He⁺ in an anisotropic trap, m = 1: a lower bound from the local energy, built term by term

An electron moves at distance r from a charge 2 fixed at the origin, and at distance ρ from the z axis. A harmonic trap centred on the origin has frequency 1 along z and 0.3 across. E is the lowest level with angular momentum 1 about the z axis. In atomic units
  H = −∇²/2 + V, with V = −2/r + 9ρ²/200 + z²/2.
A large variational calculation gives E ≈ −0.02570 (computed). The task is to prove a lower bound without a basis set.

The configurations are 0 ≤ ρ ≤ r, and V = −2/r + r²/2 − 91ρ²/200. The lowest state is unique and has no nodes beyond those that its symmetry forces, so it is χ times a function of r and ρ, where χ = x + iy. As ∇²χ = 0, ∇²(χf) = χΔf, where Δf = ∇²f + 2∇χ·∇f/χ. Then
  |∇r|² = 1, |∇ρ|² = 1, ∇r·∇ρ = ρ/r, Δr = 4/r, Δρ = 3/ρ.

The local energy of φ = χ exp(−S) is
  W = Hφ/φ = V + ΔS/2 − |∇S|²/2.
For any state ψ of this form, integration by parts gives ⟨ψ|H − W|ψ⟩ = ∫|∇ψ − ψ∇φ/φ|²/2 ≥ 0, so E ≥ inf W (Barta's inequality). Here S must be finite inside the region. It may have cusps, but no kink across a surface, which would add a delta function to W. W is concave in the coefficients of S, so optimizing them is a convex problem with one constraint for each configuration, and only a few constraints are active. Adding a multiple of f to S changes W at the rate Δf/2 − ∇S·∇f. It can raise the best bound by at most its coefficient times the sum of these rates, weighted by the active constraints' Lagrange multipliers. Limits are for ε → 0⁺. Where W diverges, the constraint is that its leading coefficient is not negative, and the rates are those of that coefficient. The rates use the printed coefficients. Multipliers and optimized values are only computed. The multipliers add up to 1, apart from those where W diverges, and negligible ones are left out. “Proved” means that W ≥ the bound, with its denominators cleared, was verified rigorously for all configurations by Bernstein subdivision. Proved bounds are rounded down, and the gaps and their percentages come from the bounds and E as printed.

Start with S = αr, for which
  W = 2(α − 1)/r − α²/2 + r²/2 − 91ρ²/200.
With α = 1.2, E ≥ −0.36 is proved, which leaves a gap of 0.33 to the computed E.
At the optimum, the active constraint is:
  (1) r = 1.66, ρ = 1.66 (perpendicular to the axis): multiplier 1
Constraint (1) lies on r = ρ, where
  W = 2(α − 1)/ρ − α²/2 + 9ρ²/200.

Each new term comes from a scan of simple ones, with constants sized from the variational wave function. Every candidate in turn is added, with all the coefficients roughly optimized, and one is picked by how much of the gap it closes, with a penalty for a long Δf. The other candidates shown are sampled afterwards, favouring those that gain, but leaving out any that beat it or nearly tie. Pairs of the candidates shown are tried too, though some may be skipped. A pair is kept only if it looks clearly better than those tried that include the term picked and have no tiny coefficient. The search also tries dropping a term that it added earlier, or changing any constant in it. These tries are reported only when they are adopted.

Round 1. About 70 candidates are tried for a term βf, including these:
  f = r²ρ²/(10 + r²), Δf = 8r²/(10 + r²) + 18ρ²/(10 + r²) − 26r²ρ²/(10 + r²)² + 8r⁴ρ²/(10 + r²)³.
  f = ρ²/(5 + r)², Δf = 8/(5 + r)² − 16ρ²/(r(5 + r)³) + 6ρ²/(5 + r)⁴.
  f = ln(5 + ρ), Δf = 3/(ρ(5 + ρ)) − 1/(5 + ρ)². It makes εW → 3β/10 at r = 1 + ε, ρ = ε, so β ≥ 0.
  f = ln(1 + r²), Δf = 10/(1 + r²) − 4r²/(1 + r²)².
  f = ρ³/(0.5 + r)², Δf = 15ρ/(0.5 + r)² − 20ρ³/(r(0.5 + r)³) + 6ρ³/(0.5 + r)⁴.
  f = ρ²/r, Δf = 8/r − 6ρ²/r³.
With all the coefficients optimized again:
  f | rate at (1) | best β | bound
  r²ρ²/(10 + r²) | 0.71 | 0.080 | −0.30
  ρ²/(5 + r)² | −0.018 | −6.0 | −0.25
  ln(5 + ρ) | −0.056 | no gain (meaning under about 1% of what is left to gain)
  ln(1 + r²) | −0.12 | −0.54 | −0.30
  ρ³/(0.5 + r)² | −0.47 | −0.30 | −0.22
  ρ²/r | −0.60 | −0.11 | −0.30
Keep ρ³/(0.5 + r)², so that S = αr + βρ³/(0.5 + r)².
With β = −0.3 and α = 1.5, E ≥ −0.224 is proved, which leaves a gap of 0.20.
At the optimum, the active constraints are:
  (1) r = 1.9, ρ = 1.9 (perpendicular to the axis): multiplier 0.57
  (2) r = 1.2, ρ = 0.96 (at 53° to the axis): multiplier 0.43

Round 2. About 70 candidates are tried for a term γf, including these:
  f = ρ⁴/(5 + r)³, Δf = 24ρ²/(5 + r)³ − 36ρ⁴/(r(5 + r)⁴) + 12ρ⁴/(5 + r)⁵.
  f = ρ³/r, Δf = 15ρ/r − 8ρ³/r³.
  f = ρ³/(5 + r)², Δf = 15ρ/(5 + r)² − 20ρ³/(r(5 + r)³) + 6ρ³/(5 + r)⁴.
  f = ln(2 + r), Δf = 4/(r(2 + r)) − 1/(2 + r)².
  f = ρ⁴/r², Δf = 24ρ²/r² − 18ρ⁴/r⁴.
  f = ρ⁴/(5 + r)², Δf = 24ρ²/(5 + r)² − 24ρ⁴/(r(5 + r)³) + 6ρ⁴/(5 + r)⁴.
With all the coefficients optimized again:
  f | rates at (1), (2) | weighted sum | best γ | bound
  ρ⁴/(5 + r)³ | 0.00065, 0.026 | 0.012 | 1.3 | −0.211
  ρ³/r | −1.2, 2.5 | 0.39 | 0.046 | −0.211
  ρ³/(5 + r)² | −0.031, 0.097 | 0.024 | 0.57 | −0.213
  ln(2 + r) | −0.079, 0.041 | −0.027 | −2.3 | −0.170
  ρ⁴/r² | −1.7, 2.9 | 0.28 | 0.020 | −0.217
  ρ⁴/(5 + r)² | 0.064, 0.17 | 0.11 | 0.15 | −0.207
Keep ln(2 + r), so that S = αr + βρ³/(0.5 + r)² + γ ln(2 + r).
With γ = −2, β = −0.3 and α = 2.05, E ≥ −0.174 is proved, which leaves a gap of 0.15.
At the optimum, the active constraints are:
  (1) r = 2.5, ρ = 2.5 (perpendicular to the axis): multiplier 0.57
  (2) r = 0.96, ρ = 0.7 (at 47° to the axis): multiplier 0.43

Round 3. Try other constants in the term ρ³/(0.5 + r)², written as ρ³/(k + r)²:
  k = 0.1: −0.226
  k = 0.2: −0.210
  k = 1: −0.137
  k = 3: −0.196
Keep k = 1, so that S = αr + βρ³/(1 + r)² + γ ln(2 + r).
With γ = −3, β = −0.58 and α = 2.5, E ≥ −0.139 is proved, which leaves a gap of 0.11.
At the optimum, the active constraints are:
  (1) r = 1.27, ρ = 1.04 (at 55° to the axis): multiplier 0.56
  (2) r = 2.35, ρ = 2.35 (perpendicular to the axis): multiplier 0.44
  (3) r = ε, ρ = 0 (at the origin, along the axis): εW → 2α + γ − 2, multiplier 0.055

Round 4. About 60 candidates are tried for a term δf, including these:
  f = ln(0.1 + r² − ρ²), Δf = 2/(0.1 + r² − ρ²) − 4r²/(0.1 + r² − ρ²)² + 4ρ²/(0.1 + r² − ρ²)².
  f = ln(1 + r²).
  f = ρ⁴/(r³(0.5 + r)), Δf = 24ρ²/(r³(0.5 + r)) − 24ρ⁴/(r⁵(0.5 + r)) − 6ρ⁴/(r⁴(0.5 + r)²) + 2ρ⁴/(r³(0.5 + r)³).
  f = rρ²/(5 + r), Δf = 8r/(5 + r) + 8ρ²/(r(5 + r)) − 10ρ²/(5 + r)² + 2rρ²/(5 + r)³.
  f = ρ³/(0.5 + r)².
With all the coefficients optimized again:
  f | rates at (1), (2), (3) | weighted sum | best δ | bound
  ln(0.1 + r² − ρ²) | −3.3, 10, 0 | 2.6 | 0.00092 | −0.135
  ln(1 + r²) | 0.085, −0.47, 0 | −0.16 | −0.10 | −0.128
  ρ⁴/(r³(0.5 + r)) | 0.90, −0.35, 0 | 0.35 | 0.12 | −0.116
  rρ²/(5 + r) | 0.60, −0.65, 0 | 0.05 | no gain
  ρ³/(0.5 + r)² | 0.74, −0.87, 0 | 0.032 | 0.14 | −0.134
Some of their pairs, including the one that looked best, as δf + ηg:
  f | g | best δ, η | bound
  ln(0.1 + r² − ρ²) | rρ²/(5 + r) | 0.0012, 0.019 | −0.134
  ln(0.1 + r² − ρ²) | ρ⁴/(r³(0.5 + r)) | −0.00039, 0.12 | −0.116
  ln(1 + r²) | ρ⁴/(r³(0.5 + r)) | −0.16, 0.072 | −0.103
  ln(1 + r²) | ρ³/(0.5 + r)² | −0.29, 0.65 | −0.084
Keep ln(1 + r²) and ρ³/(0.5 + r)², so that S = αr + βρ³/(1 + r)² + γ ln(2 + r) + δ ln(1 + r²) + ηρ³/(0.5 + r)².
With η = 0.7, δ = −0.3, γ = −4.8, β = −1.71 and α = 3.41, E ≥ −0.088 is proved, which leaves a gap of 0.062.
At the optimum, the active constraints are:
  (1) r = 1.58, ρ = 1.38 (at 61° to the axis): multiplier 0.57
  (2) r = 3, ρ = 3 (perpendicular to the axis): multiplier 0.24
  (3) r = 0.77, ρ = 0.77 (perpendicular to the axis): multiplier 0.19
  (4) r = ε, ρ = 0 (at the origin, along the axis): εW → 2α + γ − 2, multiplier 0.0067

Round 5. About 60 candidates are tried for a term ζf, including these:
  f = ρ³/(5 + r)².
  f = ρ⁴/(0.5 + r)³, Δf = 24ρ²/(0.5 + r)³ − 36ρ⁴/(r(0.5 + r)⁴) + 12ρ⁴/(0.5 + r)⁵.
  f = ρ⁴/r².
  f = ln(2 + ρ), Δf = 3/(ρ(2 + ρ)) − 1/(2 + ρ)². It makes εW → 3ζ/4 at r = 1 + ε, ρ = ε, so ζ ≥ 0.
  f = ρ², Δf = 8.
  f = ρ⁴/(0.5 + r)⁴, Δf = 24ρ²/(0.5 + r)⁴ − 48ρ⁴/(r(0.5 + r)⁵) + 20ρ⁴/(0.5 + r)⁶.
  f = ρ²/(5 + ρ), Δf = 8/(5 + ρ) − 7ρ/(5 + ρ)² + 2ρ²/(5 + ρ)³.
With all the coefficients optimized again:
  f | rates at (1), (2), (3), (4) | weighted sum | best ζ | bound
  ρ³/(5 + r)² | 0.063, −0.28, 0.087, 0 | −0.015 | −1.0 | −0.080
  ρ⁴/(0.5 + r)³ | 0.410, −1.13, 0.390, 0 | 0.037 | 0.33 | −0.076
  ρ⁴/r² | 1.8, −5.9, 1.2, 0 | −0.16 | −0.018 | −0.084
  ln(2 + ρ) | −0.056, −0.22, 0.22, +∞ | +∞ | no gain
  ρ² | 0.89, −4.9, 2.2, 0 | −0.25 | −0.12 | −0.077
  ρ⁴/(0.5 + r)⁴ | 0.16, −0.23, −0.064, 0 | 0.024 | 0.66 | −0.075
  ρ²/(5 + ρ) | 0.081, −0.55, 0.33, 0 | −0.023 | −1.0 | −0.070
Keep ρ²/(5 + ρ), so that S = αr + βρ³/(1 + r)² + γ ln(2 + r) + δ ln(1 + r²) + ηρ³/(0.5 + r)² + ζρ²/(5 + ρ).
With ζ = −1, η = 0.7, δ = −0.33, γ = −5.7, β = −1.34 and α = 3.85, E ≥ −0.072 is proved, which leaves a gap of 0.046.
At the optimum, the active constraints are:
  (1) r = 2.5, ρ = 2.5 (perpendicular to the axis): multiplier 0.38
  (2) r = 1.56, ρ = 1.2 (at 50° to the axis): multiplier 0.37
  (3) r = 0.83, ρ = 0.83 (perpendicular to the axis): multiplier 0.25
  (4) r = ε, ρ = 0 (at the origin, along the axis): εW → 2α + γ − 2, multiplier 0.0086

Round 6. About 50 candidates are tried for a term κf, including these:
  f = r/(3 + ρ²), Δf = 12(3 − 2r² + ρ²)/(r(3 + ρ²)³).
  f = ρ²/r.
  f = ρ⁴/(3 + r²), Δf = 24ρ²/(3 + r²) − 26ρ⁴/(3 + r²)² + 8r²ρ⁴/(3 + r²)³.
  f = (r² − ρ²)²/(5 + r)³, Δf = 12(25r − 5r² + 15ρ² − r³ + 2rρ²)(r² − ρ²)/(r(5 + r)⁵).
  f = ρ³/r², Δf = 15ρ/r² − 14ρ³/r⁴.
  f = ρ².
One more from the sample is left out, because its weighted sum of rates is unreliable.
With all the coefficients optimized again:
  f | rates at (1), (2), (3), (4) | weighted sum | best κ | bound
  r/(3 + ρ²) | 0.042, −0.18, 0.14, 0.67 | −0.0099 | −0.13 | −0.070
  ρ²/r | −0.974, 0.837, 0.0571, 4 | −0.012 | no gain
  ρ⁴/(3 + r²) | −2.74, 1.49, 1.17, 0 | −0.20 | −0.048 | −0.066
  (r² − ρ²)²/(5 + r)³ | 0, 0.00046, 0, 0 | 0.00017 | 7.6 | −0.069
  ρ³/r² | −1.17, 1.33, −0.545, 0 | −0.089 | −0.15 | −0.061
  ρ² | −2.87, 1.65, 2.09, 0 | 0.042 | no gain
Keep ρ³/r², so that S = αr + βρ³/(1 + r)² + γ ln(2 + r) + δ ln(1 + r²) + ηρ³/(0.5 + r)² + ζρ²/(5 + ρ) + κρ³/r².
With κ = −0.15, ζ = −0.9, η = 1.4, δ = −0.6, γ = −5.7, β = −2.077 and α = 4.097, E ≥ −0.063 is proved, which leaves a gap of 0.037.

In all, S = 4.097r − 2.077ρ³/(1 + r)² − 5.7 ln(2 + r) − 0.6 ln(1 + r²) + 1.4ρ³/(0.5 + r)² − 0.9ρ²/(5 + ρ) − 0.15ρ³/r²
gives E ≥ −0.063. The gap is 11% of the first one. Optimized, all the terms give −0.061, and leaving out one that was added earlier would give:
  without ρ³/(1 + r)²: −0.107
  without ln(2 + r): −0.160
  without ln(1 + r²): −0.114
  without ρ³/(0.5 + r)²: −0.089
  without ρ²/(5 + ρ): −0.077